Counting the levels of Be³⁺ beside an antiproton under −2/9 at R = 15

An electron in ℝ³ has H = −½Δ − 4/r_A + 1/r_B in atomic units, with A and B fixed 15 apart. How many states, not counting spin, lie below E = −2/9?

Intervals for energies are rounded outwards (lower ends down, upper ends up). The percentage comes from the printed numbers.

The united atom, of charge 3, has n < 9/2 there, or 1 + 4 + 9 + 16 = 30 states. Separate atoms, each shifted by the other charge over R, have 1 + 4 + 9 + 16 + 25 = 55 on A under −13/45. The classical phase space holds 49.7. None of this is a proof.

With ξ = (r_A+r_B)/15, η = (r_B−r_A)/15 and axial angular momentum ±m, 2r_Ar_B(H + 2/9) splits into
X = −∂(ξ²−1)∂ + m²/(ξ²−1) + 25(ξ²−1) − 45ξ and Y = −∂(1−η²)∂ + m²/(1−η²) + 25(1−η²) − 75η.
Its positive prefactor keeps the number of negative directions, so each pair of eigenvalues with αᵢ + βⱼ < 0 is one level under −2/9, whose united-atom name has l = j+m and n = i+l+1. On Laguerre and Legendre series X and Y are diagonal plus squares. Dropping all squares gives αᵢ ≥ 10(2i+m+1) − m²/4 − 60.75 and βⱼ ≥ l(l+1) − 75. Keeping the squares among the first N and L coefficients raises these floors, and setting the other coefficients to zero gives ceilings. That brackets the number of levels at each m:
N | L | m=0 | m=1 | m=2 | m=3 | m=4 | m≥5 | states | time
0 | 0 | 0–52 | 0–41 | 0–30 | 0–22 | 0–13 | 0–13 | 0–290 | 1 ms
2 | 3 | 3–42 | 3–32 | 2–21 | 1–14 | 0–6 | 0–4 | 15–196 | 20 ms
3 | 5 | 7–33 | 5–22 | 4–12 | 2–6 | 1 | 0 | 31–115 | 20 ms
4 | 7 | 10–24 | 8–14 | 5–7 | 3 | 1 | 0 | 44–74 | 20 ms
5 | 9 | 13–18 | 9–10 | 6 | 3 | 1 | 0 | 51–58 | 30 ms
6 | 12 | 14 | 10 | 6 | 3 | 1 | 0 | 54 | 40 ms

Here are the eigenvalues, each certified to a unit in its last place, and the last β with which each α has a negative sum. All of them grow with m, so the first empty m ends the list.
m = 0: α = −39.3, −24.0, −4.1, 19.2, 45.4, 74.2, …; β = −59.9, −30.6, −3.7, 20.5, 41.6, …. −39.3 pairs up to 20.5 (1sσ to 4fσ); −24.0 pairs up to 20.5 (2sσ to 5fσ); −4.1 pairs up to −3.7 (3sσ to 5dσ); 19.2 pairs up to −30.6 (4sσ, 5pσ); 45.4 pairs up to −59.9 (5sσ).
m = 1: α = −33.0, −15.0, 6.7, 31.5, 59.1, …; β = −44.5, −16.3, 9.3, 32.0, 51.6, …. −33.0 pairs up to 32.0 (2pπ to 5gπ); −15.0 pairs up to 9.3 (3pπ to 5fπ); 6.7 pairs up to −16.3 (4pπ, 5dπ); 31.5 pairs up to −44.5 (5pπ).
m = 2: α = −26.3, −6.1, 17.4, 43.7, …; β = −28.7, −1.7, 22.7, 44.2, …. −26.3 pairs up to 22.7 (3dδ to 5gδ); −6.1 pairs up to −1.7 (4dδ, 5fδ); 17.4 pairs up to −28.7 (5dδ).
m = 3: α = −19.3, 2.8, 27.9, …; β = −12.5, 13.4, 36.7, …. −19.3 pairs up to 13.4 (4fφ, 5gφ); 2.8 pairs up to −12.5 (5fφ).
m = 4: α = −12.1, 11.8, …; β = 4.1, 29.1, …. −12.1 pairs up to 4.1 (5gγ).
m = 5: α = −4.8, …; β = 21.4, …. No sum is negative.
That makes exactly 14 + 2×(10 + 6 + 3 + 1) = 54 states.

Compared with the united atom, 14 levels have sunk below −2/9. The last level in is 5gπ, in [−0.2285, −0.2284], and the first out is 5gσ, in [−0.2041, −0.2040]. Phase space was 8.0% too low.

At R = 7.5, X's last terms become 6.25(ξ²−1) − 22.5ξ, and Y's 6.25(1−η²) − 37.5η.
m = 0: α = −23.19, −16.34, −5.99, 7.28, 22.92, 40.64, …; β = −28.13, −9.97, 6.22, 20.16, 31.31, …. −23.19 pairs up to 20.16 (1sσ to 4fσ); −16.34 pairs up to 6.22 (2sσ to 4dσ); −5.99 pairs up to −9.97 (3sσ, 4pσ); 7.28 pairs up to −9.97 (4sσ, 5pσ); 22.92 pairs up to −28.13 (5sσ).
m = 1: α = −21.7, −12.2, −0.2, 14.4, 31.1, …; β = −18.4, −1.1, 14.1, 27.1, …. −21.7 pairs up to 14.1 (2pπ to 4fπ); −12.2 pairs up to −1.1 (3pπ, 4dπ); −0.2 pairs up to −1.1 (4pπ, 5dπ); 14.4 pairs up to −18.4 (5pπ).
m = 2: α = −19.55, −8.19, 5.43, 21.25, …; β = −8.12, 8.35, 22.89, …. −19.55 pairs up to 8.35 (3dδ, 4fδ); −8.19 pairs up to −8.12 (4dδ); 5.43 pairs up to −8.12 (5dδ).
m = 3: α = −17.1, −4.1, 10.9, …; β = 2.8, 18.7, …. −17.1 pairs up to 2.8 (4fφ); −4.1 pairs up to 2.8 (5fφ).
m = 4: α = −14.37, …; β = 14.48, …. No sum is negative.
That makes exactly 12 + 2×(8 + 4 + 2) = 40 states. From R = 15, the list loses 5gγ, 5gφ, 5gδ, 5gπ, 5fδ, 5fπ, 5fσ and 5dσ.

At R = 30, X's last terms become 100(ξ²−1) − 90ξ, and Y's 100(1−η²) − 150η.
m = 0: α = −73.8, −38.8, 0.7, 43.9, 90.5, 140.1, …; β = −124.3, −74.2, −27.1, 16.7, 57.0, 93.3, …. −73.8 pairs up to 57.0 (1sσ to 5gσ); −38.8 pairs up to 16.7 (2sσ to 5fσ); 0.7 pairs up to −27.1 (3sσ to 5dσ); 43.9 pairs up to −74.2 (4sσ, 5pσ); 90.5 pairs up to −124.3 (5sσ).
m = 1: α = −57.5, −20.1, 21.3, 66.3, 114.5, …; β = −98.5, −49.8, −4.3, 37.9, 76.3, …. −57.5 pairs up to 37.9 (2pπ to 5gπ); −20.1 pairs up to −4.3 (3pπ to 5fπ); 21.3 pairs up to −49.8 (4pπ, 5dπ); 66.3 pairs up to −98.5 (5pπ).
m = 2: α = −40.9, −1.3, 42.0, 88.6, …; β = −72.4, −25.2, 18.8, 59.2, …. −40.9 pairs up to 18.8 (3dδ to 5gδ); −1.3 pairs up to −25.2 (4dδ, 5fδ); 42.0 pairs up to −72.4 (5dδ).
m = 3: α = −24.2, 17.4, 62.6, …; β = −46.0, −0.3, 42.1, …. −24.2 pairs up to −0.3 (4fφ, 5gφ); 17.4 pairs up to −46.0 (5fφ).
m = 4: α = −7.3, 36.3, …; β = −19.4, 24.9, …. −7.3 pairs up to −19.4 (5gγ).
m = 5: α = 9.7, …; β = 7.6, …. No sum is negative.
That makes exactly 15 + 2×(10 + 6 + 3 + 1) = 55 states. From R = 15, the list gains 5gσ.